Lattice gas on the strained honeycomb lattice, with a hard core, V₃ and V₄

The infinite strained honeycomb lattice has sites (0,0), (0,2), repeated with periods (1,3) and (−1,3), with metric R² = 4x² + y². Each site has an occupation n = 0 or 1, and H = Σ V nᵢnⱼ, counting each pair once, with couplings labelled by symmetry class. No two particles may form a pair of class 1 or 2.

class | R² | example | pairs per site
1 | 4 | (0,0) to (0,2) | 1/2
2 | 5 | (1,−1) to (0,0) | 1
3 | 13 | (0,0) to (1,3) | 2
4 | 16 | (0,0) to (2,0) | 1

Bound the least energy per site E₀ at each density θ from 0 to close packing, for (V₃, V₄) = (8, −1), (5, 4) and (1, 1).

With spatial averages θ = ⟨n⟩ and P = ⟨nᵢnⱼ⟩, the energy per site is E = 2V₃P₃ + V₄P₄. An inequality that holds in every state of a small cluster can be averaged over all the cluster's symmetry images. That makes it a linear constraint on these moments in any configuration, periodic or not. Below, a, b, c, … are the values on a cluster's sites, in order, and brackets give the classes of their pairs. Coexisting domains of two structures attain the chord between their points (θ, E). Kanamori's method proves a chord to be E₀ by writing E minus the chord as a sum of nonnegative terms.

For (8, −1), E = 16P₃ − P₄. A search of periodic cells suggests these structures, with moments (θ, P₃, P₄):
I: the empty lattice; (0, 0, 0); E = 0
II: particles only where y ≡ 0, 5 mod 9 (6-site cell); (1/3, 0, 1/3); E = −1/3
III: particles only where y ≡ 0 mod 3 (2-site cell); (1/2, 1/2, 1/2); E = 15/2

On the pair a (0,0), b (2,0) [in class 4], L₁ = ⟨b(1−a)⟩ = θ − P₄ ≥ 0.
Chord I–II is exact, as E + θ = L₁ + 16P₃ ≥ 0.
On the triangle a (1,−1), b (0,0), c (0,2) [ab, bc excluded; ac in class 3], the integer N = a+b+c has ⟨N⟩ = 3θ and ⟨N²⟩ = 3θ + 2P₃, so (N−1)(N−2) ≥ 0 gives L₂ = 1 − 3θ + P₃ ≥ 0.
Chord II–III is exact, as E − (47θ − 16) = L₁ + 16L₂ ≥ 0.
On (0,0), (0,2) [excluded], L₃ = ⟨(1−a)(1−b)⟩ = 1 − 2θ ≥ 0.
Also 1/2 − θ = (1/2)L₃, so III is close-packed.

So at chemical potential μ the ground state has θ = 1/3 for −1 < μ < 47. A linear program at fixed θ also bounds E₀, starting from the range that the one-site moment leaves each term alone (Fréchet's inequalities). The table gives its bound at the θ of II and III as larger clusters are admitted, and the worst gap there, relative to |E| = 15/2 of III.

θ | 1/3 | 1/2 | gap
each term alone (Fréchet) | −1/3 | −1/2 | 107%
plus L on ≤ 2 sites | −1/3 | −1/2 | 107%
plus L on ≤ 3 sites | −1/3 | 15/2 | 0

For (5, 4), E = 10P₃ + 4P₄. The candidates are:
I: θ = 0, E = 0
IV: particles only at (0,0), (2,2), with periods (2,6), (−2,6) (8-site cell); (1/4, 0, 0); E = 0
II: θ = 1/3, E = 4/3
V: particles only where 6x + y ≡ 0, 3, 11, 14, 15, 23 mod 24 (16-site cell); (3/8, 1/8, 1/4); E = 9/4
VI: particles only at (1,−7), (−1,−3), (1,−3), (3,−3), (0,0), (4,0), (2,2), (−1,3), (1,5), (3,5), (0,8), (2,8), with periods (6,0), (3,15) (30-site cell); (2/5, 1/5, 4/15); E = 46/15
III: θ = 1/2, E = 7

Chord I–IV is exact, as E = 10P₃ + 4P₄ ≥ 0.
On a (−1,−1), b (1,−1), c (0,0), d (0,2) [ac, bc, cd excluded; ad, bd in 3; ab in 4], N = a+b+c+d has ⟨N⟩ = 4θ and ⟨N²⟩ = 4θ + 4P₃ + 2P₄, so (N−1)(N−2) ≥ 0 gives L₄ = 1 − 4θ + 2P₃ + P₄ ≥ 0.
Chord IV–II is exact, as E − (16θ − 4) = 4L₄ + 2P₃ ≥ 0.
Chord II–V is exact, as E − (22θ − 6) = 2L₂ + 4L₄ ≥ 0.
On a (0,−4), b (−1,−3), c (1,−3), d (−1,−1), e (1,−1), f (−2,0), g (0,0), k (2,0), l (0,2), m (−1,3), o (1,3), add these lines, whose means follow the arrows:
  −2(a + f + k + m + o) − 3(b + c) − 5(d + e) − 6l − 8g → −40θ
  2(bf + ck + dl + el + gm + go) + ad + ae + bg + cg − 2(fm + ko) → 12P₃
  2(fg + gk + mo) → 6P₄
Over 250 allowed states the least sum is −12, so L₅ = 6 − 20θ + 6P₃ + 3P₄ ≥ 0.
Chord V–VI is exact, as E − ((98/3)θ − 10) = 2L₂ + (4/3)L₅ ≥ 0.
On (1,−1), (0,0), (2,0) [ab, ac excluded; bc in 4], (a+b+c−1)(a+b+c−2) ≥ 0 gives L₆ = 1 − 3θ + P₄ ≥ 0.
On a (0,−4), b (2,−4), c (−1,−3), d (1,−3), e (3,−3), f (−1,−1), g (1,−1), k (3,−1), l (−2,0), m (0,0), o (2,0), p (4,0), r (−2,2), s (0,2), t (2,2), u (4,2), v (−1,3), w (1,3), β (3,3), γ (−1,5), ζ (1,5), η (3,5), κ (0,6), ξ (2,6), add:
  −2(a + b + c + e + l + p + r + u + γ + η + κ + ξ) − 4(d + f + k + v + β + ζ) − 7(g + m + o + s + t + w) → −90θ
  ag + bg + cl + cm + dm + do + eo + ep + fs + gs + gt + kt + mv + mw + ow + oβ + rγ + sγ + sζ + tζ + tη + uη + wκ + wξ → 24P₃
  ab + fg + gk + lm + mo + op + rs + st + tu + vw + wβ + κξ → 12P₄
Over 62,507 allowed states the least sum is −28, so L₇ = 14 − 45θ + 12P₃ + 6P₄ ≥ 0.
Chord VI–III is not proved: E − ((118/3)θ − 346/27) = (58/9)L₂ + (20/9)L₆ + (8/27)L₇ ≥ 0 falls 4/27 short, at moments (4/9, 1/3, 1/3) for which no structure was found.
So θ = 1/4 for 0 < μ < 16, θ = 1/3 for 16 < μ < 22 and θ = 3/8 for 22 < μ < 98/3. This leaves out the structures next to an unproved chord. At θ = 1/2 the linear program's bound, with Fréchet's inequalities always kept, drops from 7 to 79/12 without L₂ and 20/3 without L₆. No other single L matters there.

For (1, 1), E = 2P₃ + P₄. The candidates are:
I: θ = 0, E = 0
IV: θ = 1/4, E = 0
V: θ = 3/8, E = 1/2
VI: θ = 2/5, E = 2/3
III: θ = 1/2, E = 3/2

Chord I–IV is exact, as E = 2P₃ + P₄ ≥ 0.
Chord IV–V is exact, as E − (4θ − 1) = L₄ ≥ 0.
Chord V–VI is exact, as E − ((20/3)θ − 2) = (1/3)L₅ ≥ 0.
Chord VI–III is not proved: E − ((25/3)θ − 73/27) = (10/9)L₂ + (5/9)L₆ + (2/27)L₇ ≥ 0 falls 1/27 short, at moments (4/9, 1/3, 1/3) for which no structure was found.
So θ = 1/4 for 0 < μ < 4 and θ = 3/8 for 4 < μ < 20/3. This leaves out the structures next to an unproved chord. At θ = 1/2 the linear program's bound drops from 3/2 to 17/12 without L₂ and 17/12 without L₆. No other single L matters there.

The searches whose results were kept took 3 s.